Three neutrons in the 0g9/2 shell with a Gaussian force: bounds on the ground state

Three neutrons occupy one j = 9/2 orbit, a finite basis of 10 states, as in the simplest model of ⁷¹Ni on a ⁶⁸Ni core. In MeV,
H = −2 n₀ − 1.62 n₂ − 1.08 n₄ − 0.67 n₆ − 0.34 n₈,
where n_J counts the pairs of angular momentum J = 0, 2, …, 8. The pair energies come, scaled and rounded, from an attraction ∝ exp(−r²/μ²) that acts only in even partial waves, with μ = 2 in units of the oscillator length. Bound E, the lowest of the ten levels with any total spin I.

After allowing for any numerical error, bounds are rounded outwards (lower ones down, upper ones up), and the certificate's collected terms down. Gaps and percentages come from the printed numbers.

⟨H⟩ depends only on the mean n_J ≥ 0, so minimizing it under any conditions that every state obeys bounds E from below. There are 3·2/2 = 3 pairs, so E ≥ 3·(−2) = −6. That minimum has n₀ = 3.

The square of the rank-k multipole operator (k = 1, …, 9) can't be negative. Recoupled into pairs, it is G_k = 3 + 2 Σ R_k(J) n_J ≥ 0, with R_k(J) = −10{9/2 9/2 J; 9/2 9/2 k} (a 6j symbol). With v particles unpaired (the seniority), the quasi-spin Casimir gives n₀ = (3 − v)(9 − v)/20. The levels divide into 1 with v = 1 and 9 with v = 3, so n₀ ≤ 4/5.

Of these 10 inequalities the minimum violates six. Each step imposes the violated one that raises the bound most. Only the closest runners-up are named, and bounds come from the unrounded minima.
1. G₁ = 3 − (198 n₀ + 174 n₂ + 118 n₄ + 30 n₆ − 90 n₈)/99 is −3 there. Imposing G₁ ≥ 0 gives E ≥ −4.29, at n₀ = 63/32 and n₈ = 33/32. In its place, G₉ (which was −3.0) would give −4.69, G₃ (which was −3.0) would give −5.13 and n₀ ≤ 4/5 would give −5.17.
2. G₃ = 3 − (858 n₀ + 299 n₂ − 347 n₄ − 160 n₆ + 420 n₈)/429 is −1.95 there. Imposing G₃ ≥ 0 gives E ≥ −3.94, at n₀ ≈ 1.41, n₄ ≈ 0.771 and n₈ ≈ 0.817. In its place, n₀ ≤ 4/5 would give −3.98, G₉ (which was −0.94) would give −3.99 and G₅ (which was −1.4) would give −4.15.
3. Imposing n₀ ≤ 4/5 gives E ≥ −3.92, at n₀ = 4/5, n₂ ≈ 1.08, n₄ ≈ 0.252 and n₈ ≈ 0.872. In its place, G₅ (which was −0.18) would give −3.94.
Now all 10 hold. For a certificate, subtract the conditions with rounded multipliers, collect terms, and give all 3 pairs the lowest coefficient:
H ≥ H − 0.498 G₁ − 0.171 G₃ − 0.0358 (4/5 − n₀)
≥ −2.036 − 0.627 n₀ − 0.626 n₂ − 0.625 n₄ − 0.583 n₆ − 0.626 n₈
≥ −2.036 − 3·0.627 ≥ −3.92.
Leaving out one group at a time, the linear program falls to −5.17 without the odd-rank G_k and to −3.94 without seniority, and can spare the even-rank G_k.

Trial states in this sector bound E from above. The one of seniority 1, with n_J ≈ 0.80, 0.25, 0.45, 0.65, 0.85, gives E ≤ −3.21. The best vector in 10 determinants (5 ms), with n_J ≈ 0, 1.58, 0.42, 0.01, 1.00, gives E ≤ −3.34. The best vector's excess of 0.58 MeV over −3.92 comes from the certificate's terms (multiplier times value in the unrounded state), led by 0.498·0.636 for G₁ (55%), 0.171·1.27 for G₃ (37%) and 0.0358·0.800 for (4/5 − n₀) (5%). The other 3% is rounding and smaller terms.

For O of the form a†a†a† (T1) or a†a†a (T2), the three-body terms of O†O + OO† ≥ 0 cancel, which leaves 22 matrix conditions on the n_J, of size ≤ 5. Step 3 violates seven, above all T2 at rank 15/2. That one implies −99 n₀ − 41 n₂ + 164 n₄ + 150 n₆ + 24 n₈ ≥ 0, where step 3 has −61, and this cut alone gives −3.83. With all 22, a minimum (uncertified) has n_J ≈ 0.80, 0.78, 0.59, 0.00, 0.84.
conditions | E ≥ | gap | time
sum rules | −6.00 | 253% | <1 ms
linear program | −3.92 | 55% | <1 ms
+ T1 | −3.92 | 55% | 20 ms
+ T2 | −3.78 | 42% | 50 ms
Gaps to the upper bound are shares of the 1.05 MeV of binding below −2.29, the mean energy of all states. So −3.78 ≤ E ≤ −3.34 MeV, with the lower bound from the T2 row, whose own certificate isn't printed.

For neighbouring particle numbers, the two lower bounds and the upper one are:
neutrons | levels | linear program | + T1, T2 | E ≤
2 | 5 | −2.00 | −2.00 | −1.99
3 | 10 | −3.92 | −3.78 | −3.34
4 | 18 | −6.49 | −6.44 | −6.43
5 | 20 | −9.65 | −9.43 | −8.99
The second difference E(2) + E(4) − 2E(3) is therefore between −1.76 and −0.86 MeV. So E(3) lies above the mean of its neighbours.